Four protons and nine neutrons in the 0g9/2 shell with a schematic force: bounds on the lowest T = 5/2 level

Four protons and nine neutrons occupy one j = 9/2 orbit, a finite basis of 20 states. In MeV,
H = n₀ − n₁ − 2 n₂ + 3 n₃ − n₄ + n₅ + n₆ + 2 n₇ + n₈ + 3 n₉,
where n_J counts the pairs of angular momentum J = 0, …, 9 (isospin 1 for even J, 0 for odd). Bound E, the lowest of the 136 levels with isospin T = 5/2 and any total spin I.

Bounds are rounded outwards (lower ones down, upper ones up), and the certificate's collected terms down. Gaps and percentages come from the printed numbers.

⟨H⟩ depends only on the mean n_J ≥ 0, so minimizing it under any conditions that every state obeys bounds E from below. There are 13·12/2 = 78 pairs, so E ≥ 78·(−2) = −156. Written as a sum over pairs, T² fixes Y = n₀ + n₂ + n₄ + n₆ + n₈ at T(T + 1)/2 + 3·13·11/8 = 58. These sum rules give −136.00, at n₁ = 20 and n₂ = 58.

The square of the rank-k multipole operator (k = 1, …, 9) can't be negative. Recoupled into pairs, it is G_k = 13 + 2 Σ R_k(J) n_J ≥ 0, with R_k(J) = −10(−1)^J{9/2 9/2 J; 9/2 9/2 k} (a 6j symbol). The isovector one (k ≥ 1) is G′_k = 39 + 2 (Σ_(J even) − 3 Σ_(J odd)) R_k(J) n_J ≥ 0. The seven holes form pairs too. In a channel of w = 2J + 1 (singlet) or 3(2J + 1) (triplet) states, reordering the operators counts h_J = n_J + w(1 − 2·13/20) ≥ 0 of them, so n₀ ≥ 9/10, n₁ ≥ 9/10, n₂ ≥ 9/2, n₃ ≥ 21/10, n₄ ≥ 81/10, n₅ ≥ 33/10, n₆ ≥ 117/10, n₇ ≥ 9/2, n₈ ≥ 153/10 and n₉ ≥ 57/10. The SO(5) quasi-spin Casimir gives n₀ = [(13 − v)(13 − v)/4 + t(t + 1) − 35/4]/10 at seniority v and reduced isospin t. State counting allows (v, t) = (1, 1/2), (3, 3/2), (3, 1/2), (5, 5/2) and (5, 3/2), with n₀ = 14/5, 2, 17/10, 8/5 and 11/10, so 11/10 ≤ n₀ ≤ 14/5.

Of these 30 inequalities the minimum violates 17. Each step imposes the violated one that raises the bound most. Only the closest runners-up are named, and bounds come from the unrounded minima.
1. G₁ = 13 − (198 n₀ + 190 n₁ + 174 n₂ + 150 n₃ + 118 n₄ + 78 n₅ + 30 n₆ − 26 n₇ − 90 n₈ − 162 n₉)/99 is −127 there. Imposing G₁ ≥ 0 gives E ≥ 7.23, at n₁ = 20, n₂ ≈ 10.25 and n₈ ≈ 47.75. In its place, G′₉ (which was −122) would give −61.08, n₈ ≥ 153/10 would give −90.10 and G₃ (which was −58) would give −97.67.
2. Imposing n₆ ≥ 117/10 gives E ≥ 23.19, at n₁ = 20, n₂ ≈ 4.94, n₆ = 117/10 and n₈ ≈ 41.36. In its place, n₃ ≥ 21/10 would give 14.68, G₃ (which was −71) would give 12.26 and n₀ ≥ 11/10 would give 10.83.
3. Imposing n₃ ≥ 21/10 gives E ≥ 30.63, at n₁ = 179/10, n₂ ≈ 5.25, n₃ = 21/10, n₆ = 117/10 and n₈ ≈ 41.05. In its place, n₀ ≥ 11/10 would give 26.79.
4. Imposing n₀ ≥ 11/10 gives E ≥ 34.23, at n₀ = 11/10, n₁ = 179/10, n₂ ≈ 4.05, n₃ = 21/10, n₆ = 117/10 and n₈ ≈ 41.15. In its place, n₀ ≥ 9/10 would give 33.58.
5. Imposing n₄ ≥ 81/10 gives E ≥ 37.18, at n₀ = 11/10, n₁ ≈ 16.15, n₃ = 21/10, n₄ = 81/10, n₆ = 117/10, n₈ = 371/10 and n₉ ≈ 1.75. In its place, n₇ ≥ 9/2 would give 36.69.
6. Imposing n₇ ≥ 9/2 gives E ≥ 39.63, at n₀ = 11/10, n₁ = 67/5, n₂ ≈ 1.35, n₃ = 21/10, n₄ = 81/10, n₆ = 117/10, n₇ = 9/2 and n₈ ≈ 35.75. In its place, n₅ ≥ 33/10 would give 39.58.
7. Imposing n₅ ≥ 33/10 gives E ≥ 42.03, at n₀ = 11/10, n₁ = 101/10, n₂ ≈ 2.75, n₃ = 21/10, n₄ = 81/10, n₅ = 33/10, n₆ = 117/10, n₇ = 9/2 and n₈ ≈ 34.35. In its place, G₃ (which was −36) would give 40.39.
8. G₃ = 13 − (6006 n₀ + 4550 n₁ + 2093 n₂ − 555 n₃ − 2429 n₄ − 2709 n₅ − 1120 n₆ + 1568 n₇ + 2940 n₈ − 1764 n₉)/3003 is −28.1 there. Imposing G₃ ≥ 0 gives E ≥ 42.75, at n₀ = 11/10, n₂ ≈ 14.67, n₃ = 21/10, n₄ ≈ 10.07, n₅ = 33/10, n₆ = 117/10, n₇ = 9/2, n₈ ≈ 20.46 and n₉ = 101/10. In its place, n₂ ≥ 9/2 would give no gain.
9. G₉ = 13 − (92378 n₀ − 75582 n₁ + 50388 n₂ − 27132 n₃ + 11628 n₄ − 3876 n₅ + 969 n₆ − 171 n₇ + 19 n₈ − n₉)/46189 is −6.5 there. Imposing G₉ ≥ 0 gives E ≥ 43.67, at n₀ = 11/10, n₁ ≈ 1.59, n₂ ≈ 10.55, n₃ = 21/10, n₄ ≈ 12.59, n₅ = 33/10, n₆ = 117/10, n₇ = 9/2, n₈ ≈ 22.05 and n₉ ≈ 8.51. In its place, G′₁ (which was −22) would give 43.63.
10. G₄ = 13 + (2574 n₀ + 1534 n₁ + 39 n₂ − 1041 n₃ − 1051 n₄ − 51 n₅ + 984 n₆ + 664 n₇ − 1116 n₈ + 324 n₉)/1287 is −0.41 there. Imposing G₄ ≥ 0 gives E ≥ 43.92, at n₀ = 11/10, n₁ ≈ 1.59, n₂ ≈ 10.59, n₃ = 21/10, n₄ ≈ 12.41, n₅ = 33/10, n₆ ≈ 11.93, n₇ = 9/2, n₈ ≈ 21.96 and n₉ ≈ 8.51.
Now all 30 hold, and n₆ ≥ 117/10 and n₄ ≥ 81/10 are no longer tight. For a certificate, subtract the conditions with rounded multipliers, collect terms, and give all 78 pairs the lowest coefficient:
H ≥ H − 1.233 G₁ − 4.49 h₃ − 2.854 (n₀ − 11/10) − 0.9284 h₇ − 1.028 h₅ − 0.3606 G₃ − 0.3408 G₉ − 0.6214 G₄ − 0.1569 (Y − 58)
≥ −3.9866 + 0.6151 n₀ + 0.6143 n₁ + 0.6144 n₂ + 0.6139 n₃ + 0.6143 n₄ + 0.6141 n₅ + 0.6142 n₆ + 0.6142 n₇ + 0.6142 n₈ + 0.6140 n₉
≥ −3.9866 + 78·0.6139 ≥ 43.89. The unrounded certificate, which isn't printed, proves the stronger 43.92.
Leaving out one group at a time, the linear program falls to 18.13 without the odd-rank G_k, to 36.24 without the hole pairs, to 43.35 without seniority and to 43.67 without the even-rank G_k, and can spare the G′_k.

Trial states in this sector bound E from above. The one of seniority 1, with n_J ≈ 2.80, 1.09, 6.27, 2.55, 11.29, 4.00, 16.31, 5.45, 21.33, 6.91, gives E ≤ 58.79. The best T = 5/2 vector in 146 determinants (0.1 s), with n_J ≈ 1.10, 1.16, 8.40, 2.19, 11.54, 4.74, 15.41, 5.29, 21.55, 6.63, gives E ≤ 50.32. The best vector's excess of 6.43 MeV over 43.89 comes from the certificate's terms (multiplier times value in the unrounded state), led by 0.6214·2.94 for G₄ (28%), 1.028·1.44 for h₅ (23%), 0.3606·3.00 for G₃ (17%), 0.9284·0.786 for h₇ (11%) and 0.3408·1.99 for G₉ (11%).

For O of the form a†a†a† (T1) or a†a†a (T2), the three-body terms of O†O + OO† ≥ 0 cancel, which leaves 49 matrix conditions on the n_J, of size ≤ 10. Step 10 violates twelve, above all T2 at rank 3/2 and isospin 1/2. That one implies 52 n₀ + 14 n₁ − 4 n₂ − 10 n₃ − 10 n₄ + 25 n₅ + 79 n₆ + 15 n₇ − 63 n₈ + 27 n₉ ≥ 0, where step 10 has −169, and this cut alone gives 45.58. With all 49, a minimum (uncertified) has n_J ≈ 1.10, 1.62, 9.23, 2.10, 11.30, 4.37, 14.64, 4.50, 21.73, 7.41.
conditions | E ≥ | gap | time
sum rules | −136.00 | 2542% | <1 ms
linear program | 43.92 | 87% | 3 ms
+ T1 | 43.92 | 87% | 20 ms
+ T2 | 47.98 | 32% | 70 ms
Gaps to the upper bound are shares of the 7.33 MeV of binding below 57.65, the mean energy of all T = 5/2 states. So 47.98 ≤ E ≤ 50.32 MeV, with the lower bound from the T2 row, whose own certificate isn't printed.

At fixed I, Σ J(J + 1) n_J is fixed too, and each spin gets its own two lower bounds and upper bound. Here are eight of them.
I | levels | linear program | + T1, T2 | E ≤
1/2 | 4 | 43.96 | 47.99 | 53.30
3/2 | 7 | 44.11 | 48.07 | 50.32
5/2 | 10 | 44.36 | 48.26 | 51.67
7/2 | 12 | 44.71 | 48.53 | 52.11
9/2 | 14 | 45.15 | 48.89 | 52.32
11/2 | 14 | 45.70 | 49.33 | 52.30
13/2 | 14 | 46.37 | 49.86 | 52.65
15/2 | 13 | 47.15 | 50.54 | 53.56
The lowest T = 5/2 level lies at or below 50.32. Run on all 17 possible spins, listed or not, the linear program leaves I ≤ 21/2 for it, the least bound among the rest being 51.31 at I = 23/2. Adding T1 and T2 leaves I ≤ 13/2, the least bound among the rest being 50.54 at I = 15/2. The least of all the spins' bounds, at I = 1/2, sharpens the result to E ≥ 47.99 MeV.